Raising a lower bound for paired electrons, a few operators at a time: 8 electrons in 7 orbitals of the molecule C#CN=N with its C2–N3 bond stretched to 1.75 Å

The molecule C₂H₂N₂ (SMILES C#CN=N, with its heavy atoms numbered from the left), with its C2–N3 bond stretched from 1.31 to 1.75 Å. It lies in the xy plane. Bond lengths in Å: C1–C2 1.21. We keep 8 electrons in 7 localized RHF/6-31G* orbitals, and freeze the other 20. Filled in the mean field: 1 = sp(N3), 2 = σ(C2–N3), 3 = π(C1–C2), 4 = πz(C1–C2). Empty: 5 = σ*(C2–N3), 6 = π*(C1–C2), 7 = πz*(C1–C2).

We keep only the states in which every orbital is empty or holds a pair (seniority zero), so that each orbital is a pseudospin. Let b_p remove the pair from orbital p, and n_p = b_p†b_p. Operators on different orbitals commute, b_p b_p = 0 and b_p b_p† = 1 − n_p. Then H = Σ ε_p n_p + Σ_(p<q) [V_pq n_p n_q + K_pq (b_p†b_q + b_q†b_p)], where ε is the energy of a pair, V the repulsion of two pairs and K the exchange integral. It is defined by these rounded values, in millihartree, and any others are zero.
ε1 = −5734, ε2 = −6490, ε3 = −5223, ε4 = −5244, ε5 = −5425, ε6 = −4672, ε7 = −4637
V12 = 1809, V13 = 870, V14 = 879, V15 = 2025, V16 = 934, V17 = 911, V23 = 1322, V24 = 1339, V25 = 2030, V26 = 1442, V27 = 1421, V34 = 1726, V35 = 1285, V36 = 1671, V37 = 1772, V45 = 1302, V46 = 1766, V47 = 1664, V56 = 1399, V57 = 1377, V67 = 1858
K12 = 29, K13 = 2, K14 = 1, K15 = 47, K16 = 7, K17 = 1, K23 = 15, K24 = 16, K25 = 174, K26 = 26, K27 = 26, K34 = 20, K35 = 12, K36 = 135, K37 = 14, K45 = 12, K46 = 14, K47 = 135, K56 = 23, K57 = 22, K67 = 20

E₀ is the lowest energy of this H for 4 pairs. Leaving out states can only raise the energy, so a lower bound for this H is not one for the whole active space. ⟨H⟩ is linear in the moments, the expectation values of normal-ordered products. As H is real, we can take the state to be real, so that a product and its adjoint have the same moment. Minimizing ⟨H⟩ over all values of the moments that meet a chosen set of necessary conditions is a semidefinite program, and gives a lower bound (the moment or sum-of-squares hierarchy, or bootstrap).

The conditions that we impose are:
- Products of occupations have the moments of some probability distribution over determinants with 4 pairs. Any other moment has the box bounds ±0.5.
- The square O†O has ⟨O†O⟩ ≥ 0 for every real combination O of the operators in a chosen basis, so that their moment matrix ⟨A†B⟩ is positive semidefinite. The basis can hold products of b, b† and n on up to two orbitals. The matrix has a block for each change in the number of pairs: b (with nb), b† (with nb†), b†b (with 1, n and nn), bb and b†b†. A moment enters the program when it first appears in H or in a condition, so a larger basis can bring new unknowns. So we test a candidate on the known part of its matrix, leaving out the operators whose products with it are new moments.

This H is small enough to diagonalize, so we do that first. To make a trial state, we take the main kets of the exact lowest state, and optimize and round their amplitudes. This trial state, which we don't normalize, gives an upper bound. Its kets list the orbitals that hold a pair.
ψ = 100|1 2 3 4⟩ − 17|1 2 4 6⟩ − 17|1 2 3 7⟩ − 14|1 3 4 5⟩ − 3|2 3 4 5⟩ + 3|1 2 6 7⟩ + 2|1 4 5 6⟩ + 2|1 3 5 7⟩ − |1 3 4 6⟩ − |1 2 4 7⟩ − |1 3 4 7⟩
Its energy is U ≈ −14818.038, and its correlation energy, counted from its first ket, is 72. The orbitals hold 2.00, 1.96, 1.94, 1.94, 0.04, 0.06 and 0.06 electrons. By the gap we mean U minus the lower bound, and by a gain or loss a rise or fall of the lower bound. We also use E₀ to judge our progress and decide when to stop.

We start with an empty basis. The bound is then −15497.

At each step we look for single operators or small groups that would rule out the current minimizer, and shortlist them, mainly by cheap estimates that use ψ. We try each candidate by solving again, and keep the one that raises the bound most per operator. Those that we show or work through are picked afterwards: the winner, and a sample that favours large gains and violations. Choices are made before rounding, and ties or very near ties are broken arbitrarily. Gains, losses and computed bounds follow from the rounded gaps, so a very small gain or loss shows as zero. Moments, matrix entries, weights and other diagnostics are each rounded from unrounded values, so they can disagree in the last digits, or show as zero when small. Numbers are computed in floating point unless they are called proved. Proved bounds are rounded outwards, and the windows between them come from the printed numbers, as do percentages. By the minimizer we mean the optimal moments, taken near their analytic centre if they aren't unique.

The dual solution is a certificate: it writes ⟨H⟩ as the bound plus nonnegative terms, such as weighted squares. A term's slack is its value in ψ, so the slacks add up to the gap and show where the bound, or ψ, falls short. In a tight certificate, an operator's square can therefore have a large weight only if the operator nearly annihilates ψ. A certificate's split into squares isn't unique, so squares that we quote in different places can come from different splits.

Step 1. The gap is 679. We try 13 candidates, and show 9.
(a) The minimizer has ⟨b2†b5⟩ = −0.5 (−0.14 in ψ; coefficient 348 in ⟨H⟩, counting every term with this moment), ⟨n2⟩ = 1, ⟨n5⟩ = 0 and ⟨n2n5⟩ = 0. For O = b2†b5 + 0.4 n2,
⟨O†O⟩ = [⟨n5⟩ − ⟨n2n5⟩] + 0.16⟨n2⟩ + 0.8⟨b2†b5⟩ = 0.00 + 0.16 − 0.40 = −0.24, against 0.067 in ψ.
Adding n2 and b2†b5 would constrain ⟨b2†b5⟩, whose box-bound term has slack 127. They gain 149.
(b) For O = b2† + 0.4 n2b5†,
⟨O†O⟩ = [1 − ⟨n2⟩] + 0.16[⟨n2⟩ − ⟨n2n5⟩] + 0.8⟨b2†b5⟩ = 0.00 + 0.16 − 0.40 = −0.24, against 0.067 in ψ.
Adding b2† and n2b5† would constrain ⟨b2†b5⟩, whose box-bound term has slack 127. They gain 149.
Gains from other candidates: the constant, b2†b5 and b5†b6 → 172; b5†b2 and n5 → 149; b2 and b5 → 149; b1†, b2† and b3† → 46; b1†, b2† and b4† → 46; b5† and n5b2† → 149; n2b5† and n5b2† → 149.
We keep n2 and b2†b5. To see why b2†b5 and n2 go together, note that b2†b5|1 3 4 5⟩ = n2|1 2 3 4⟩. These kets have amplitudes −14 and 100 in ψ, so they cancel in b2†b5 + 0.14 n2. Its square averages to 0.00006 in ψ, against 0.019 for b2†b5 alone. The new certificate has n2 in the square of b2†b5 + 0.14 n2, with weight 1232, and its cross terms with n2 supply all of the coefficient 348 of ⟨b2†b5⟩ in ⟨H⟩.

In tables, O combines the new operators, and perhaps some already in the basis, so that its square has a negative average at the minimizer.

Step 2. The gap is 530. We try 15 candidates, and show 10.
Terms with most slack, taking at most one from each block: 270(0.5 + ⟨b3†b6⟩) has 91; 270(0.5 + ⟨b4†b7⟩) has 91.
The off-diagonal moments that lower the minimizer's energy most, relative to ψ, are ⟨b3†b6⟩ = −0.5 (−0.16 in ψ; coefficient 270 in ⟨H⟩), ⟨b4†b7⟩ = −0.5 (−0.16 in ψ; coefficient 270 in ⟨H⟩), ⟨b1†b5⟩ = −0.5 (−0.03 in ψ; coefficient 94 in ⟨H⟩) and ⟨b1†b2⟩ = −0.5 (0.00 in ψ; coefficient 58 in ⟨H⟩).
The minimizer has ⟨b6†b7⟩ = −0.5 (0.00 in ψ; coefficient 40 in ⟨H⟩), ⟨b5†b6⟩ = −0.5 (0.00 in ψ; coefficient 46 in ⟨H⟩), ⟨b5†b7⟩ = −0.5 (0.00 in ψ; coefficient 44 in ⟨H⟩), ⟨n5⟩ = 0.02, ⟨n6⟩ = 0 and ⟨n7⟩ = 0. For O = b5 + b6 + b7,
⟨O†O⟩ = ⟨n5⟩ + ⟨n6⟩ + ⟨n7⟩ + 2⟨b5†b6⟩ + 2⟨b5†b7⟩ + 2⟨b6†b7⟩ = 0.02 + 0.00 + 0.00 − 1.00 − 1.00 − 1.00 = −2.98, against 0.08 in ψ.
Adding b5, b6 and b7 would constrain ⟨b5†b6⟩, ⟨b5†b7⟩ and ⟨b6†b7⟩, whose box-bound terms have slack 23 + 22 + 20 = 65. They gain 65.
Other candidates:
add | O | ⟨O†O⟩ | in ψ | gain
b2†b1 | b2†b1 + 0.4 n2 | −0.22 | 0.18 | 23
b2†b4 | b2†b4 + 0.4 n2 | −0.22 | 0.18 | 12
n3, b3†b6 | b3†b6 + 0.4 n3 | −0.24 | 0.052 | 112
b3, b6 | b6 + 0.4 b3 | −0.24 | 0.052 | 108
b1†, b2†, b3† | b1† + b2† + b3† | −3.0 | 0.06 | 46
b1†, b3†, b4† | b1† + b3† + b4† | −3.0 | 0.06 | 23
b4†, b7† | b4† + 0.4 b7† | −0.24 | 0.052 | 108
b4†, n4b7† | b4† + 0.4 n4b7† | −0.24 | 0.052 | 109
b7†, n7b4† | n7b4† + 0.4 b7† | −0.24 | 0.052 | 112
We keep n3 and b3†b6. Note that b3†b6|1 2 4 6⟩ = n3|1 2 3 4⟩. These kets have amplitudes −17 and 100 in ψ, so they cancel in b3†b6 + 0.17 n3. Its square averages to 0.00005 in ψ, against 0.028 for b3†b6 alone. The new certificate has n3 in the square of b3†b6 + 0.17 n3, with weight 798, and its cross terms with n3 supply all of the coefficient 270 of ⟨b3†b6⟩ in ⟨H⟩.

Step 3. The gap is 418. We try 19 candidates, and show 6.
The minimizer has ⟨b4†b7⟩ = −0.5 (−0.16 in ψ; coefficient 270 in ⟨H⟩), ⟨n4⟩ = 1, ⟨n7⟩ = 0 and ⟨n4n7⟩ = 0. For O = b4†b7 + 0.4 n4,
⟨O†O⟩ = [⟨n7⟩ − ⟨n4n7⟩] + 0.16⟨n4⟩ + 0.8⟨b4†b7⟩ = 0.00 + 0.16 − 0.40 = −0.24, against 0.052 in ψ.
Adding n4 and b4†b7 would bring in 6 new moments, and constrain ⟨b4†b7⟩, whose box-bound term has slack 91. They gain 112, though neither helps alone.
Other candidates:
add | O | ⟨O†O⟩ | in ψ | gain
b2†b3 | b2†b3 + 0.4 n2 | −0.24 | 0.18 | 15
b4, b7 | b7 + 0.4 b4 | −0.24 | 0.052 | 109
b1†, b2†, b4† | b1† + b2† + b4† | −3.0 | 0.06 | 46
b2†, b4†, b7† | b2† + b4† + 0.6 b7† | −1.8 | 0.19 | 144
n4b7†, n7b4† | n7b4† + 0.4 n4b7† | −0.24 | 0.052 | 112
We keep n4 and b4†b7. Note that b4†b7|1 2 3 7⟩ = n4|1 2 3 4⟩. These kets have amplitudes −17 and 100 in ψ, so they cancel in b4†b7 + 0.17 n4. Its square averages to 0.00006 in ψ, against 0.028 for b4†b7 alone. The new certificate has n4 in the square of b4†b7 + 0.17 n4, with weight 790, and its cross terms with n4 supply all of the coefficient 270 of ⟨b4†b7⟩ in ⟨H⟩.

Step 4. The gap is 306. We try 24 candidates, and show 11.
Terms with most slack: 94(0.5 + ⟨b1†b5⟩) has 44; 58(0.5 + ⟨b1†b2⟩) has 29.
(a) The minimizer has ⟨b2†b3⟩ = −0.5 (0.00 in ψ; coefficient 30 in ⟨H⟩), ⟨n2⟩ = 0.98, ⟨n3⟩ = 0.97 and ⟨n2n3⟩ = 0.95. For O = b3†b2 + 0.8 n3 − 0.5 n2,
⟨O†O⟩ = [⟨n2⟩ − ⟨n2n3⟩] + 0.64⟨n3⟩ + 0.25⟨n2⟩ + 1.6⟨b2†b3⟩ − 0.8⟨n2n3⟩ = 0.03 + 0.62 + 0.25 − 0.80 − 0.76 = −0.66, against 0.14 in ψ.
Adding b3†b2 would bring in the new moments ⟨n4b2†b3⟩, ⟨n3b2†b6⟩ and ⟨b2†b4†b3b7⟩, and constrain ⟨b2†b6⟩ and ⟨b2†b3⟩, whose box-bound terms have slack 26 + 15 = 41. It gains 15.
(b) The minimizer has ⟨b1†b2⟩ = −0.5 (0.00 in ψ; coefficient 58 in ⟨H⟩), ⟨b1†b5⟩ = −0.5 (−0.03 in ψ; coefficient 94 in ⟨H⟩), ⟨n1⟩ = 1, ⟨n5⟩ = 0.02 and ⟨b2†b5⟩ = −0.14. For O = b1† + 0.9 b2† + 0.4 b5†,
⟨O†O⟩ = [1 − ⟨n1⟩] + 0.81[1 − ⟨n2⟩] + 0.16[1 − ⟨n5⟩] + 1.8⟨b1†b2⟩ + 0.8⟨b1†b5⟩ + 0.72⟨b2†b5⟩ = 0.00 + 0.02 + 0.16 − 0.90 − 0.40 − 0.10 = −1.22, against 0.06 in ψ.
Adding b1†, b2† and b5† would constrain ⟨b1†b5⟩ and ⟨b1†b2⟩, whose box-bound terms have slack 44 + 29 = 73. They gain 75.
Gains from other candidates: b2†b3 → 15; b2†b4 → 15; b3†b4 → 19; b3†b7 → 12; b4†b2 → 15; b4†b5 → 10; b1, b5 and b6 → 61; b2, b6 and b7 → 55; b5, b6 and b7 → 64.
We keep b1†, b2† and b5†. Note that b2†|1 3 4 5⟩ = b5†|1 2 3 4⟩. These kets have amplitudes −14 and 100 in ψ, so they cancel in b2† + 0.14 b5†. Its square averages to 0.00023 in ψ, against 0.019 for b2† alone. The new certificate has b5† in the square of b2† + 0.27 b1† + 0.15 b5†, with weight 1164, and its cross terms with b5† supply all of the coefficient 94 of ⟨b1†b5⟩ in ⟨H⟩.

Step 5. The gap is 230.9. We try 31 candidates, and show 12.
(a) The minimizer has ⟨b3†b4⟩ = −0.5 (0.00 in ψ; coefficient 40 in ⟨H⟩), ⟨n3⟩ = 0.97, ⟨n4⟩ = 0.97 and ⟨n3n4⟩ = 0.94. For O = b3†b4 + 0.4 n3,
⟨O†O⟩ = [⟨n4⟩ − ⟨n3n4⟩] + 0.16⟨n3⟩ + 0.8⟨b3†b4⟩ = 0.03 + 0.16 − 0.40 = −0.21, against 0.18 in ψ.
Adding b3†b4 would bring in the new moments ⟨n2b3†b4⟩, ⟨b2†b4†b3b5⟩ and ⟨n3b4†b6⟩, and constrain ⟨b3†b4⟩ and ⟨b4†b6⟩, whose box-bound terms have slack 20 + 14 = 34. It gains 18.6.
(b) The minimizer has ⟨b1†b4⟩ = −0.5 (0.00 in ψ; coefficient 2 in ⟨H⟩) and ⟨b3†b4⟩ = −0.5 (0.00 in ψ; coefficient 40 in ⟨H⟩). For A = b1†, B = b4†, C = b3† and D = b6†,
⟨A†A⟩ = 1 − ⟨n1⟩ = 0.00
⟨A†B⟩ = ⟨b1†b4⟩ = −0.5, ⟨B†B⟩ = 1 − ⟨n4⟩ = 0.03
⟨A†C⟩ = ⟨b1†b3⟩ = −0.5, ⟨B†C⟩ = ⟨b3†b4⟩ = −0.5, ⟨C†C⟩ = 1 − ⟨n3⟩ = 0.03
⟨A†D⟩ = ⟨b1†b6⟩ = −0.5, ⟨B†D⟩ = ⟨b4†b6⟩ = −0.5, ⟨C†D⟩ = ⟨b3†b6⟩ = −0.16, ⟨D†D⟩ = 1 − ⟨n6⟩ = 0.97
So O = A + B + 0.9C + 0.5D has ⟨O†O⟩ = −3.6, against 0.15 in ψ.
Adding b3†, b4† and b6† would constrain ⟨b2†b6⟩, ⟨b5†b6⟩, ⟨b3†b4⟩, ⟨b2†b4⟩ and 7 more, whose box-bound terms have slack 26 + 23 + 20 + 16 + 63 = 148. They gain 126.6, and separately they gain 25.7, 25.7 and 36.3.
(c) The minimizer has ⟨b1†b4⟩ = −0.5 (0.00 in ψ; coefficient 2 in ⟨H⟩) and ⟨n1⟩ = 1.00. For O = b1† + b4†,
⟨O†O⟩ = [1 − ⟨n1⟩] + [1 − ⟨n4⟩] + 2⟨b1†b4⟩ = 0.00 + 0.03 − 1.00 = −0.97, against 0.03 in ψ.
Adding b4† would constrain ⟨b2†b4⟩, ⟨b4†b5⟩ and ⟨b1†b4⟩, whose box-bound terms have slack 16 + 12 + 1 = 29. It gains 25.7.
Gains from other candidates: b4†b5 → 9.7; b5, b6 and b7 → 63.3; b3† → 25.7; b3† and b4† → 72.5; b3†, b4† and b7† → 120.4; b3†, b6† and b7† → 115.1; n2b7† → 21.8; n5b3† → 8.6; n5b7† → 15.5.
We keep b3†, b4† and b6†. Note that b3†|1 2 4 6⟩ = b6†|1 2 3 4⟩. These kets have amplitudes −17 and 100 in ψ, so they cancel in b3† + 0.17 b6†. Its square averages to 0.00015 in ψ, against 0.028 for b3† alone. The new certificate has b6† in the square of b3† + 0.23 b2† + 0.19 b6† + 0.12 b4† + …, with weight 593, and its cross terms with b6† supply all of the coefficient 52 of ⟨b2†b6⟩ in ⟨H⟩.

Step 6. The gap is 104.3. We try 31 candidates.
Slack in each block or other part of the certificate, leaving out any that rounds to zero: box bounds 98, b† 6.
Terms with most slack: 52(0.5 + ⟨b2†b7⟩) has 26; 44(0.5 + ⟨b5†b7⟩) has 22; 40(0.5 + ⟨b6†b7⟩) has 20.
Off the diagonal, the energy is lowered most by ⟨b2†b7⟩ = −0.5 (−0.01 in ψ; coefficient 52 in ⟨H⟩), ⟨b5†b6⟩ = −0.5 (0.00 in ψ; coefficient 46 in ⟨H⟩), ⟨b5†b7⟩ = −0.5 (0.00 in ψ; coefficient 44 in ⟨H⟩) and ⟨b6†b7⟩ = −0.5 (0.00 in ψ; coefficient 40 in ⟨H⟩).
As a check, we then solve for each operator not yet in block b†, with these gains: b7† → 54.8; n1b2† → 0.0; n2b1† → 0.0; n1b3† → 0.0; n3b1† → 0.0; n1b4† → 0.0; n4b1† → 0.0; n1b5† → 0.0; n5b1† → 0.0; n1b6† → 0.0; n6b1† → 0.0; n1b7† → 0.9; n7b1† → 0.0; n2b3† → 0.0; n3b2† → 0.0; n2b4† → 0.0; n4b2† → 0.0; n2b5† → 0.0; n5b2† → 0.0; n2b6† → 0.0; n6b2† → 0.0; n2b7† → 21.4; n7b2† → 0.0; n3b4† → 0.0; n4b3† → 0.0; n3b5† → 0.0; n5b3† → 0.0; n3b6† → 0.0; n6b3† → 0.0; n3b7† → 11.3; n7b3† → 0.0; n4b5† → 0.0; n5b4† → 0.0; n4b6† → 0.0; n6b4† → 0.2; n4b7† → 0.0; n7b4† → 0.0; n5b6† → 11.3; n6b5† → 10.5; n5b7† → 15.8; n7b5† → 0.0; n6b7† → 13.3; n7b6† → 0.0.
The best of these is also the best of our candidates. We keep b7†.

Step 7. The gap is 49.5. We try 30 candidates, and show 10.
Slack by part: box bounds 3, b† 47.
Terms with most slack: the square of b5† + 0.98 b7† + 0.96 b6† + 0.48 b2† + … with weight 19 has 46.
Off the diagonal, the energy is lowered most by ⟨b5†b6⟩ = −0.5 (0.00 in ψ; coefficient 46 in ⟨H⟩), ⟨b5†b7⟩ = −0.5 (0.00 in ψ; coefficient 44 in ⟨H⟩) and ⟨b6†b7⟩ = −0.47 (0.00 in ψ; coefficient 40 in ⟨H⟩).
add | O | ⟨O†O⟩ | in ψ | gain
b6†b5, n6 | b6†b5 + n6 | −1.0 | 0.05 | 15.5
b5, b6, b7 | b5 + b6 + b7 | −2.9 | 0.08 | 46.9
n4b2† | n4b2† + 0.1 b5† | −0.014 | 0.0020 | 0.0
n5b6† | n5b6† + 0.4 b5† | −0.23 | 0.18 | 11.6
n6b5† | n6b5† + 0.4 b6† | −0.22 | 0.18 | 10.6
n5b7† | n5b7† + 0.4 b5† | −0.24 | 0.18 | 11.0
n5b7†, n7b5† | n5b7† + n7b5† | −1.0 | 0.05 | 14.8
n7b5† | n7b5† + 0.4 b7† | −0.23 | 0.18 | 10.0
n6b7† | n6b7† + 0.4 b6† | −0.20 | 0.18 | 9.3
n7b6† | n7b6† + 0.4 b7† | −0.20 | 0.18 | 9.2
We keep b5, b6 and b7.

If a square averages to −v at the minimizer, forcing it up to zero should raise the bound by about kv²/2, where k is its stiffness. A new operator often gains more than that, since it allows other squares too. One extra solve gives the stiffness of every square: 1/k = gᵀ(∇²Φ)⁻¹g, where g is the gradient of that average with respect to the independent moments, and Φ = −μ Σ log det is the interior-point solver's barrier, summed over the blocks and scalar inequalities, at the central path's point with μ = gap/200. These estimates can be a poor guide, so we leave them out at steps where box bounds account for much of the gap, and out of a step's table, or its set of worked examples, if that has an estimate far above the gap.

Step 8. The gap is 2.615. We try 26 candidates, and show 12.
Slack by part: determinants 0.26, b†b 0.01, b 1.37, b† 0.98.
Terms with most slack: the square of b5 + 0.93 b6 + 0.89 b7 with weight 18 has 1.4; the square of b2† + 0.77 b4† + 0.53 b3† + 0.47 b1† + … with weight 462 has 0.7.
(a) The minimizer has ⟨n2n4⟩ = 0.970 (0.953 in ψ), ⟨n4⟩ = 0.971, ⟨n5⟩ = 0.02 and ⟨n4b2†b5⟩ = −0.14. For O = n4b2† + 0.1 b5†,
⟨O†O⟩ = [⟨n4⟩ − ⟨n2n4⟩] + 0.01[1 − ⟨n5⟩] + 0.2⟨n4b2†b5⟩ = 0.0010 + 0.0098 − 0.0280 = −0.0172, against 0.0020 in ψ.
Adding n4b2† would bring in 4 new moments, and give the enlarged matrix the lowest eigenvalue −0.030, whose eigenvector's square has stiffness 210, which suggests a gain of 0.095. It gains 0.018. The new minimizer satisfies this square mainly by moving ⟨n2n4⟩ from 0.970 to 0.952.
(b) The minimizer has ⟨b6†b7⟩ = −0.016 (0.002 in ψ; coefficient 40 in ⟨H⟩), ⟨b5†b6⟩ = −0.013 (0.001 in ψ; coefficient 46 in ⟨H⟩), ⟨b5†b7⟩ = −0.011 (0.001 in ψ; coefficient 44 in ⟨H⟩), ⟨n3⟩ = 0.97, ⟨n5⟩ = 0.022, ⟨n6⟩ = 0.029, ⟨n7⟩ = 0.029, ⟨b3†b5⟩ = −0.011, ⟨b3†b6⟩ = −0.166 and ⟨b3†b7⟩ = −0.012. For O = b6 + 0.5 b5 + 0.5 b7 + 0.2 b3,
⟨O†O⟩ = ⟨n6⟩ + 0.25⟨n5⟩ + 0.25⟨n7⟩ + 0.04⟨n3⟩ + ⟨b5†b6⟩ + ⟨b6†b7⟩ + 0.4⟨b3†b6⟩ + 0.5⟨b5†b7⟩ + 0.2⟨b3†b5⟩ + 0.2⟨b3†b7⟩ = 0.081 (diagonal) − 0.106 (cross terms) = −0.025, against 0.015 in ψ.
Adding b3 would give eigenvalue −0.017 and stiffness 8700, so we expect 1.3. It gains 0.592.
(c) The minimizer has ⟨n2n7⟩ = 0.009 (0.028 in ψ) and ⟨n2b4†b7⟩ = −0.168. For O = b2b7 + 0.2 b2b4,
⟨O†O⟩ = ⟨n2n7⟩ + 0.04⟨n2n4⟩ + 0.4⟨n2b4†b7⟩ = 0.0090 + 0.0388 − 0.0672 = −0.0194, against 0.0010 in ψ.
Adding b2b4 and b2b7 would give eigenvalue −0.020 and stiffness 530, so we expect 0.11. They gain 0.020. The new minimizer satisfies this square mainly by moving ⟨n2n7⟩ from 0.009 to 0.028.
Gains from other candidates: b5†b2 → 0.040; b5†b2, n2n4 and n3n5 → 0.120; b5†b2, n3n5 and n4n5 → 0.116; b7†b4 → 0.010; b2 → 0.544; b2, n3b5 and n4b5 → 0.650; b4 → 0.554; n7b5 → 0.003; n2b4† → 0.020.
We keep b3.

Step 9. The gap is 2.023. We try 29 candidates, and show 8.
Off the diagonal, the energy is lowered most by ⟨b2†b5⟩ = −0.139 (−0.136 in ψ; coefficient 348 in ⟨H⟩), ⟨b5†b7⟩ = −0.025 (0.001 in ψ; coefficient 44 in ⟨H⟩), ⟨b4†b7⟩ = −0.1679 (−0.1647 in ψ; coefficient 270 in ⟨H⟩) and ⟨b2†b6⟩ = −0.019 (−0.009 in ψ; coefficient 52 in ⟨H⟩).
add | lowest eigenvector of the enlarged matrix | eigenvalue −v | eigenvector's square in ψ | k | kv²/2 | gain
b5†b2, n2n3, n3n5 | 0.6 n4 + 0.5 n3n5 − 0.5 n2 − 0.3 n2n3 + … | −0.018 | 0.011 | 1300 | 0.21 | 0.083
b5†b2, n2n4, n3n5 | 0.7 n4 + 0.5 n3n5 − 0.4 n2n4 − 0.3 n2 + … | −0.022 | 0.0027 | 1800 | 0.44 | 0.120
b5†b2, n3n5 | 0.6 n3n5 − 0.6 n2 + 0.6 n4 + 0.2 b5†b2 + … | −0.015 | 0.0093 | 1600 | 0.18 | 0.079
b2 | 0.8 b5 + 0.5 b7 + 0.1 b6 + 0.1 b2 + … | −0.015 | 0.0081 | 32000 | 3.6 | 0.723
b4 | 0.8 b7 + 0.5 b5 + 0.1 b4 + 0.1 b6 + … | −0.018 | 0.0074 | 21000 | 3.4 | 0.854
n2b4† | 0.8 n2b4† + 0.5 b4† + 0.2 b7† − 0.06 b2† | −0.031 | 0.0006 | 170 | 0.082 | 0.019
n4b2† | 0.8 n4b2† + 0.5 b2† + 0.2 b5† − 0.08 b4† | −0.031 | 0.0007 | 170 | 0.082 | 0.018
b2b4, b2b7 | b2b7 + 0.2 b2b4 | −0.020 | 0.0001 | 440 | 0.088 | 0.020
We keep b4.

Step 10. The gap is 1.169. We try 31 candidates, and show 9.
Terms with most slack: the square of b2† + 0.52 b1† + 0.4 b4† + 0.22 b3† + … with weight 736 has 0.46; the square of b6 + 0.86 b7 + 0.18 b3 + 0.16 b5 + … with weight 117 has 0.22; 7.0⟨n1n3n4n5⟩ has 0.13.
(a) The minimizer has ⟨b3†b5⟩ = −0.012 (0.000 in ψ; coefficient 24 in ⟨H⟩), ⟨b2†b6⟩ = −0.019 (−0.009 in ψ; coefficient 52 in ⟨H⟩), ⟨b5†b6⟩ = 0.0004 (0.0013 in ψ; coefficient 46 in ⟨H⟩), ⟨n2⟩ = 0.98, ⟨n3⟩ = 0.97, ⟨n5⟩ = 0.0212, ⟨n6⟩ = 0.0277, ⟨b2†b3⟩ = 0.005, ⟨b2†b5⟩ = −0.138 and ⟨b3†b6⟩ = −0.163. For O = b6 + 0.8 b5 + 0.2 b3 + 0.13 b2,
⟨O†O⟩ = ⟨n6⟩ + 0.64⟨n5⟩ + 0.04⟨n3⟩ + 0.0169⟨n2⟩ + 1.6⟨b5†b6⟩ + 0.4⟨b3†b6⟩ + 0.26⟨b2†b6⟩ + 0.32⟨b3†b5⟩ + 0.208⟨b2†b5⟩ + 0.052⟨b2†b3⟩ = 0.0966 (diagonal) − 0.1018 (cross terms) = −0.0052, against 0.0017 in ψ.
Adding b2 would give eigenvalue −0.0054 and stiffness 46000, so we expect 0.67. It gains 0.327.
(b) The minimizer has ⟨n2n7⟩ = 0.008 (0.028 in ψ), ⟨n2n4⟩ = 0.97 and ⟨n2b4†b7⟩ = −0.165. For O = b2b7 + 0.2 b2b4,
⟨O†O⟩ = ⟨n2n7⟩ + 0.04⟨n2n4⟩ + 0.4⟨n2b4†b7⟩ = 0.0080 + 0.0388 − 0.0660 = −0.0192, against 0.0010 in ψ.
Adding b2b4 and b2b7 would give eigenvalue −0.019 and stiffness 330, so we expect 0.060. They gain 0.020. The new minimizer satisfies this square mainly by moving ⟨n2n7⟩ from 0.008 to 0.027.
(c) The minimizer has ⟨n2n4⟩ = 0.972 (0.953 in ψ), ⟨n2⟩ = 0.980 and ⟨n7⟩ = 0.03. For O = n2b4† + 0.2 b7†,
⟨O†O⟩ = [⟨n2⟩ − ⟨n2n4⟩] + 0.04[1 − ⟨n7⟩] + 0.4⟨n2b4†b7⟩ = 0.0080 + 0.0388 − 0.0660 = −0.0192, against 0.0016 in ψ.
Adding n2b4† would bring in 4 new moments, and give eigenvalue −0.031 and stiffness 130, so we expect 0.062. It gains 0.019. The new minimizer satisfies this square mainly by moving ⟨n2n4⟩ from 0.972 to 0.952.
Gains from other candidates: b5†b2, n2n3 and n3n5 → 0.083; b5†b2, n2n4 and n3n5 → 0.118; b5†b2 and n3n5 → 0.079; b7†b4 and n2n7 → 0.019; n2b7 → 0.019; n4b2† → 0.018.
We keep b2.

With 19 operators added, the bound is −14818.880 and the gap is 0.842. We stop here to keep the program small.

Gains from completing one block: b†b → 0.449; b → 0.446; b† → 0.433; bb → 0.126; b†b† → 0.153.
Putting every allowed operator into the basis would leave a gap of 0.393.

To see which of the first 9 choices still matter, we take each out of the final basis in turn:
operators | gain when added | loss if removed now
n2, b2†b5 | 149 | 0.000
n3, b3†b6 | 112 | 0.003
n4, b4†b7 | 112 | 0.003
b1†, b2†, b5† | 75 | 105.8
b3†, b4†, b6† | 126.6 | 43.9
b7† | 54.8 | 2.069
b5, b6, b7 | 46.9 | 48.7
b3 | 0.592 | 0.473
b4 | 0.854 | 0.458

A cheaper search takes the candidate with the highest score per operator at each step, without trying the others. Let −v be the lowest eigenvalue that the candidate's block would have at the minimizer, and s the average in ψ of that eigenvector's square. From the same start, each score picks up to 13 operators, and stops sooner if it finds no candidate that fits. These are its picks, and the gap after each:
By the violation v: b5, b6 and b7 → 614; b1 → 561; b2 and b4 → 213.5; b3 → 63.3; b2†, b3† and b4† → 32.9; b1† → 10.07; n4b7† and n7b4† → 6.55.
By the relative violation v/(v + s): b1† and b2† → 650; n1b4† → 649; n1b3† → 647; n2b4† → 631; n2b3† → 616; n2b5† → 467; b5† → 421; n5b4† → 409; n5b3† → 397; n1b5† → 397; b7† → 367; n7b4† → 253.8.
By their product v²/(v + s): b1†, b2† and b4† → 633; b3† → 596; b5†, b6† and b7† → 54.9; b5, b6 and b7 → 9.25; n6b3† → 5.68; n7b4† → 2.615; b3 → 2.023.
The search above left 49.5 after 13 operators.

For a proof in whole numbers, we take the conditions that we chose, and leave out operators or split blocks wherever that loses little. We then search for whole numbers near their sum-of-squares certificate for 10⟨H⟩, by lattice reduction and simulated annealing. Each Gram matrix Z below is given by its lower triangle. It is positive semidefinite, since in Gaussian elimination every pivot is positive, and so Σ Z_AB ⟨A†B⟩ ≥ 0.

b3†b6: 2546
n3: 419 69
Pivots: 2546, 0.04

b7: 2640
b6: 174 1392
b5: 180 187 134
b4: 456 44 35 79
b3: 67 243 36 14 43
b2: 59 52 24 11 10 5
Pivots: 2640, 1381, 100, 0.05, 0.05, 0.04

b1†: 13687
b2†: 290 12130
b4†: 10 149 5258
b3†: 20 140 186 4042
b5†: 470 1716 85 84 258
b7†: 10 201 894 73 40 155
b6†: 70 208 96 688 43 26 121
Pivots: 13687, 12124, 5256, 4034, 0.08, 0.06, 0.07

Subtract the averages of all these from 10⟨H⟩. For example, these coefficients of 10⟨H⟩ split as follows:
⟨b1†b2⟩: 580 = 580 (b†)
⟨b1†b5⟩: 940 = 940 (b†)
⟨b2†b5⟩: 3480 = 48 (b) + 3432 (b†)
⟨b2†b6⟩: 520 = 104 (b) + 416 (b†)
⟨b2†b7⟩: 520 = 118 (b) + 402 (b†)
⟨b3†b4⟩: 400 = 28 (b) + 372 (b†)
⟨b3†b6⟩: 2700 = 838 (b†b) + 486 (b) + 1376 (b†)
⟨b3†b7⟩: 280 = 134 (b) + 146 (b†)
⟨b4†b7⟩: 2700 = 912 (b) + 1788 (b†)
⟨b6†b7⟩: 400 = 348 (b) + 52 (b†)
The part of the remainder that has only occupations is −35651 − 43653⟨n1⟩ − 52775⟨n2⟩ − 48300⟨n3⟩ − 47261⟨n4⟩ − 54126⟨n5⟩ − 50537⟨n6⟩ − 48855⟨n7⟩ + 18090⟨n1n2⟩ + 8700⟨n1n3⟩ + 8790⟨n1n4⟩ + 20250⟨n1n5⟩ + 9340⟨n1n6⟩ + 9110⟨n1n7⟩ + 13220⟨n2n3⟩ + 13390⟨n2n4⟩ + 20300⟨n2n5⟩ + 14420⟨n2n6⟩ + 14210⟨n2n7⟩ + 17260⟨n3n4⟩ + 12850⟨n3n5⟩ + 19256⟨n3n6⟩ + 17720⟨n3n7⟩ + 13020⟨n4n5⟩ + 17660⟨n4n6⟩ + 16640⟨n4n7⟩ + 13990⟨n5n6⟩ + 13770⟨n5n7⟩ + 18580⟨n6n7⟩.
Its lowest values on determinants are −148190 on n1n2n3n4, −148187 on n1n2n4n6, −148185 on n1n3n5n7, −148184 on n1n2n3n7, −148178 on n1n4n5n6 and −148121 on n1n3n4n5.
Every other moment cancels.
So E₀ ≥ −148190/10. The computed bound was −14818.880, so this shorter proof gives up 0.120.

With the trial state, we have proved −14819.000 ≤ E₀ ≤ −14818.037, a window of 0.963, or 1.3% of ψ's correlation energy. Our earlier diagonalization gave E₀ ≈ −14818.431, so the lower bound is off by 0.569 and the upper by 0.394.